A quantum dot of 23 unit cubes in three layers

Layer 1:
· · · A B · ·
· C D E · · ·
· · · · · · ·
· · · · · · ·

Layer 2:
· · F G H · ·
· · I J K · ·
· L M N O P Q
R S T U V · ·

Layer 3:
· · · · · · ·
· · · · · · ·
· · · · · · ·
· · · W · · ·

Layers are stacked along z, with x to the right and y up the page. Bound the lowest eigenvalue λ of the continuum −∇² in the union of A to W, with ψ = 0 on its surface. Where is the coarse lower bound's slack?

Bounds are rounded outwards (lower ones down, upper ones up). Gaps come from the printed bounds.

Enlarging the dot lowers λ, so the enclosing 7×4×3 box gives λ ≥ π²(1/49 + 1/16 + 1/9) ≥ 1.914. The ball of the same volume 23, with a radius just under 1.7642, lies lower too (Faber–Krahn), so λ ≥ π²/1.7642² ≥ 3.171. Along a wall-to-wall chord of length ℓ, the kinetic energy is at least π²/ℓ² per unit probability. Summed over the axis-parallel chords through a point, 1/ℓ² is 1/25 + 1/16 + 1/4 = 141/400 in U; 1/16 + 1/9 + 1/4 = 61/144 in G, H, I and J; 1/9 + 1/4 + 1/4 = 11/18 in E; 1/4 + 1/4 + 1/4 = 3/4 in A; 1/36 + 1/16 + 1 = 157/144 in M, N and O; 1/25 + 1/16 + 1 = 441/400 in T and V; and no less in B, C, D, F, K, L, P, Q, R, S and W. So λ ≥ 141π²/400 ≥ 3.479.

A plane section, which costs at least its own lowest level (certified separately), can replace two of the chords. Each cube then pays for its section and for the chord normal to it.

normal | sections and their lower bounds | a cheapest cube | λ ≥
x | AEGJNUW 4.69; DFIMT 8.03; BHKOV 9.31; LS 12.33; C, P, Q, R 19.73 | N: 4.69 + π²/36 | 4.96
y | CDEIJK 4.49; ABFGH 4.69; RSTUVW 8.03; LMNOPQ 10.14 | I: 4.49 + π²/16 | 5.10
z | FGHIJKLMNOPQRSTUV 1.52; ABCDE 8.51; W 19.73 | G: 1.52 + π²/4 | 3.98

The inscribed 3×4×1 box FGHIJKMNOTUV gives λ ≤ 169π²/144 ≤ 11.59. A better trial state mixes the normalized ground states of four boxes, each extended by zero: u₁ on FGHIJKMNOTUV (3×4×1, level 11.59), u₂ on ABGH (2×1×2, level 14.81), u₃ on AEGJ (1×2×2, level 14.81) and u₄ on DEIJ (2×1×2, level 14.81). Where they overlap, (∫uᵢuⱼ, ∫∇uᵢ·∇uⱼ) is (0.116, 0.489) for u₁u₂; (0.258, 1.08) for u₁u₃; (0.281, 1.18) for u₁u₄; (0.360, 2.67) for u₂u₃ and u₃u₄. These are rounded to the safe side, and ψ = 5u₁ + u₂ + 2u₃ + 2u₄ has ∫ψ² ≥ 50.26 and ∫|∇ψ|² ≤ 505.17, so λ ≤ 10.06.

Hersch's method gives each shared face its own number p, and adds p∫ψ² over that face to the energy on one side and −p∫ψ² on the other, which changes nothing in total. Each cube then separates into intervals with these Robin coefficients at their ends (∞ at walls), and λ is at least the lowest cube's level. The table gives each interval's two coefficients and its ground state, with rounded constants and coordinates measured within the cube, and adds up the exact levels, each rounded down.

cube | x ends: ground state | y | z | level ≥
A | (∞, 1.8): sin(2.25x) | (−0.4, ∞): sin(1.26(1−y)) | (∞, −0.7): sin(0.921z) | 5.04 + 1.59 + 0.84 = 7.47
B | (−1.8, ∞): sinh(1.68(1−x)) | (∞, ∞): sin(πy) | (∞, −0.8): sin(0.759z) | −2.82 + 9.86 + 0.57 = 7.61
C | (∞, −3.5): sinh(3.49x) | (∞, ∞): sin(πy) | (∞, ∞): sin(πz) | −12.21 + 9.86 + 9.86 = 7.51
D | (3.5, −1.4): sinh(1.31x + 0.39) | (∞, ∞): sin(πy) | (∞, −1.2): sinh(0.790z) | −1.72 + 9.86 − 0.63 = 7.51
E | (1.4, ∞): sin(2.15(1−x)) | (∞, 0.4): sin(1.79y) | (∞, −1.1): sinh(0.553z) | 4.61 + 3.20 − 0.31 = 7.50
F | (∞, −1.5): sinh(1.29x) | (−1.2, ∞): sinh(0.790(1−y)) | (∞, ∞): sin(πz) | −1.66 − 0.63 + 9.86 = 7.57
G | (1.5, 1): cos(1.42x − 0.81) | (−0.3, ∞): sin(1.35(1−y)) | (0.7, ∞): sin(1.92(1−z)) | 2.02 + 1.82 + 3.68 = 7.52
H | (−1, ∞): (1−x) | (0.7, ∞): sin(1.92(1−y)) | (0.8, ∞): sin(1.96(1−z)) | 3.68 + 3.83 = 7.51
I | (∞, −0.7): sin(0.921x) | (1.7, 1.2): cos(1.51y − 0.84) | (1.2, ∞): sin(2.09(1−z)) | 0.84 + 2.29 + 4.37 = 7.50
J | (0.7, 1.6): cos(1.35x − 0.48) | (1.8, 0.3): cos(1.22y − 0.98) | (1.1, ∞): sin(2.06(1−z)) | 1.81 + 1.48 + 4.24 = 7.53
K | (−1.6, ∞): sinh(1.43(1−x)) | (1.1, −0.7): sinh(0.572y + 0.58) | (∞, ∞): sin(πz) | −2.04 − 0.33 + 9.86 = 7.49
L | (∞, −2.7): sinh(2.67x) | (1.8, ∞): sin(2.25(1−y)) | (∞, ∞): sin(πz) | −7.16 + 5.04 + 9.86 = 7.74
M | (2.7, −0.4): sin(0.822x + 0.30) | (1.5, −1.7): cosh(1.71y + 1.4) | (∞, ∞): sin(πz) | 0.67 − 2.92 + 9.86 = 7.61
N | (0.4, 1.2): cos(1.14x − 0.34) | (1.1, −1.8): cosh(1.82y + 0.70) | (∞, ∞): sin(πz) | 1.31 − 3.33 + 9.86 = 7.84
O | (−1.2, 3.4): sinh(1.06(1−x) + 0.32) | (1.6, −1.1): sinh(1.04y + 0.78) | (∞, ∞): sin(πz) | −1.12 − 1.10 + 9.86 = 7.64
P | (−3.4, 3.5): sinh(3.40(1−x) + 2.1) | (∞, ∞): sin(πy) | (∞, ∞): sin(πz) | −11.56 + 9.86 + 9.86 = 8.16
Q | (−3.5, ∞): sinh(3.49(1−x)) | (∞, ∞): sin(πy) | (∞, ∞): sin(πz) | −12.21 + 9.86 + 9.86 = 7.51
R | (∞, −3.5): sinh(3.49x) | (∞, ∞): sin(πy) | (∞, ∞): sin(πz) | −12.21 + 9.86 + 9.86 = 7.51
S | (3.5, −0.5): sin(0.782x + 0.22) | (∞, −1.8): sinh(1.68y) | (∞, ∞): sin(πz) | 0.61 − 2.82 + 9.86 = 7.65
T | (0.5, −0.7): cosh(0.767x + 0.78) | (∞, −1.5): sinh(1.29y) | (∞, ∞): sin(πz) | −0.59 − 1.66 + 9.86 = 7.61
U | (0.7, 1): cos(1.21x − 0.52) | (∞, −1.1): sinh(0.553y) | (∞, 3.5): sin(2.52z) | 1.47 − 0.31 + 6.34 = 7.50
V | (−1, ∞): (1−x) | (∞, −1.6): sinh(1.43y) | (∞, ∞): sin(πz) | −2.04 + 9.86 = 7.82
W | (∞, ∞): sin(πx) | (∞, ∞): sin(πy) | (−3.5, ∞): sinh(3.49(1−z)) | 9.86 + 9.86 − 12.21 = 7.51

Hence λ ≥ 7.47, set by A, which beats the planes' 5.10. Subdividing tightens this. Each row below uses the optimal p on its grid for the lower bound, and Rayleigh–Ritz with piecewise triquadratic functions for the upper one. Graded parts grow as 1:3:5 from both ends.

parts per side | numbers p | functions | lower | upper | gap/upper | time
1 | 32 | 65 | 7.54 | 8.83 | 15% | 20 ms
2 equal | 404 | 939 | 7.84 | 8.63 | 9.2% | 80 ms
4 equal | 3824 | 9527 | 8.15 | 8.54 | 4.6% | 1.2 s
4 graded | 3824 | 9527 | 8.25 | 8.51 | 3.1% | 1.2 s
6 graded | 13572 | 34595 | 8.36 | 8.50 | 1.6% | 15 s

With undivided cubes, the best p makes all 23 levels equal, and their Lagrange multipliers act as probabilities. On the best trial state the 23 inequalities have a total slack of 8.50 − 7.54 ≈ 0.96. The shares, uncertified, are:

cube | multiplier | trial probability | slack
J | 29.4% | 32.7% | 26.1%
G | 16.0% | 18.0% | 12.9%
I | 10.8% | 11.3% | 11.6%
E | 12.3% | 10.4% | 16.7%
A | 9.1% | 7.1% | 12.9%
H | 4.4% | 4.1% | 5.3%
K | 3.7% | 3.7% | 2.9%
N | 3.0% | 3.2% | 1.6%
D | 4.3% | 3.1% | 3.1%
F | 2.4% | 2.6% | 2.9%
M | 1.6% | 1.5% | 1.3%
B | 2.2% | 1.3% | 2.1%
O | 0.5% | 0.6% | 0.1%
the other ten together | 0.3% | 0.4% | 0.5%